Enclosing the natural occupation numbers of the resorufin anion

The resorufin anion, C₁₂H₆NO₃⁻, has the SMILES O=c1ccc2nc3ccc([O-])cc3oc-2c1, whose order numbers its heavy atoms. It is held planar, with these (y, z) in Å and their images under y → −y: O1 (−4.74, −1.34), C2 (−3.65, −0.73), C3 (−3.59, 0.74), C4 (−2.41, 1.42), C5 (−1.15, 0.74), N6 (0, 1.43), C12 (2.36, −1.41), C13 (1.19, −0.70), O14 (0, −1.39). Hydrogens lie on the outer bisectors, with C–H = 1.09 Å. Ĥ is the Coulomb Hamiltonian of 6 of its 18 valence π electrons (104 electrons in all are frozen) in 10 orbitals: π₇² π₈² π₉² of Hartree–Fock (RHF) in 6-31G, and the 7 virtual π combinations closest to the STO-3G space. Its rounded integrals define a finite-basis problem, not the continuum one. Energies are in mEh, with totals counted from E(RHF) = −736.647 Eh. The Fock levels are π₇ −247 (19% each on C3 and C9), π₈ −208 (25% each on C12 and C16), π₉ −124 (19% each on C5 and C7), π₁₀ 190 (27% on N6), π₁₁ 327 (19% each on C13 and C15), π₁₂ 354 (19% each on C4 and C8), π₁₃ 367 (13% each on C4 and C8), π₁₄ 426 (18% each on C10 and C2), π₁₅ 547 (13% each on C10 and C2) and π₁₆ 588 (11% each on C5 and C7). Percentages are uncertified weights of orbitals on atoms and, below, of vectors in excitations i → a of the RHF determinant (only the largest are listed).

ψ is the lowest of 2510 ¹A₁ states (in C₂v), and n₁ ≥ … ≥ n₁₀ are the eigenvalues of its spin-summed one-electron density matrix. Given sharp floors L under its energy and β under the next level, bound them from the energies E and occupations of trial states φ: the normalized Møller–Plesset wavefunctions through a given order. Bounds are rounded outwards. Widths are taken from the printed bounds; other table entries, intermediate steps and diagnostics use unrounded values.

As an exception, sums of occupations come from their rounded bounds. The margin (±) from Weyl's inequality is rounded up.

The second ¹A₁ level (62% π₈ → π₁₀), rounded down, is β = 182. A verified Cholesky factorization of Ĥ − β plus a rank-one term proves that only ψ lies below it (this step needs the whole matrix, and is not timed below). A converged Temple bound gives L ≈ −37.757. By Eckart, the angle between φ and ψ has sin²θ ≤ (E − L)/(β − L). Half of any orbital's occupation is a probability, sin²α, and no measurement separates two states by more than their angle, so α moves by at most θ. By min–max this holds for each n_k.

Order 2 lies 0.63314 above L, so θ ≤ arcsin √(0.63314/219.757) ≈ 0.05371. Its n₄ = 0.0321 has α = 0.1270, so ψ's lies between 2 sin²(0.1270 − θ) and 2 sin²(0.1270 + θ), in [0.010, 0.065]. Its n₃ = 1.9628 has α = 1.4340, so ψ's lies between 2 sin²(1.4340 − θ) and 2 sin²(1.4340 + θ), in [1.928, 1.987]. Weyl's inequality with the trace distance gives only n₄ = 0.0321 ± 0.108, which does not even prove it positive. The last column divides by the uncertified true n₄ = 0.0447.
φ | dimension | ms to find φ | E − L | θ ≤ | true θ (uncertified) | n₃ of φ | of ψ | n₄ of φ | of ψ | width/n₄
RHF | 1 | <0.1 | 37.8 | 0.428 | 0.23 | 2 | [1.656, 2] | 0 | [0, 0.344] | 7.7
order 1 | 133 | 4 | 3.72 | 0.131 | 0.085 | 1.9739 | [1.882, 2] | 0.0214 | [0, 0.108] | 2.4
order 2 | 1518 | 7 | 0.633 | 0.0538 | 0.040 | 1.9628 | [1.928, 1.987] | 0.0321 | [0.010, 0.065] | 1.2
order 3 | 2510 | 11 | 0.155 | 0.0266 | 0.021 | 1.9574 | [1.940, 1.972] | 0.0382 | [0.025, 0.055] | 0.67
order 4 | 2510 | 15 | 0.0435 | 0.0141 | 0.012 | 1.9551 | [1.946, 1.964] | 0.0411 | [0.033, 0.050] | 0.38
order 6 | 2510 | 22 | 0.00398 | 0.00426 | 0.0036 | 1.9533 | [1.9506, 1.9559] | 0.0436 | [0.0411, 0.0462] | 0.11
order 8 | 2510 | 29 | 0.000387 | 0.00133 | 0.0011 | 1.9527 | [1.9518, 1.9536] | 0.0444 | [0.0435, 0.0452] | 0.038

With order 8's θ ≤ 0.00133:
occupation | φ's natural orbital | in φ | α | in ψ
n₁ | 62% π₇ | 1.9763 | 1.4617 | [1.9757, 1.9769]
n₂ | 62% π₈ | 1.9687 | 1.4454 | [1.9680, 1.9694]
n₃ | 100% π₉ | 1.9527 | 1.4164 | [1.9518, 1.9536]
n₄ | 100% π₁₀ | 0.0444 | 0.1495 | [0.0435, 0.0452]
n₅ | 67% π₁₁ | 0.0185 | 0.0964 | [0.0180, 0.0191]
n₆ | 97% π₁₃ | 0.0132 | 0.0814 | [0.01280, 0.01367]
n₇ | 67% π₁₂ | 0.0122 | 0.0781 | [0.01177, 0.01260]
n₈ | 90% π₁₄ | 0.0069 | 0.0589 | [0.00661, 0.00725]
n₉ | 100% π₁₅ | 0.0040 | 0.0448 | [0.00378, 0.00426]
n₁₀ | 88% π₁₆ | 0.0030 | 0.0389 | [0.00281, 0.00323]

The weak occupations, from n₄ on, add up to [0.0992, 0.1054], while 6 less the others gives [0.1001, 0.1045]. Between 0.02 and 1.98, a common rule for choosing active orbitals, lie n₁ to n₄, and provably no others. Lowering L by 0.1 would widen n₄ to [0.032, 0.058], by 1 to [0.013, 0.093] and by 10 to [0, 0.248].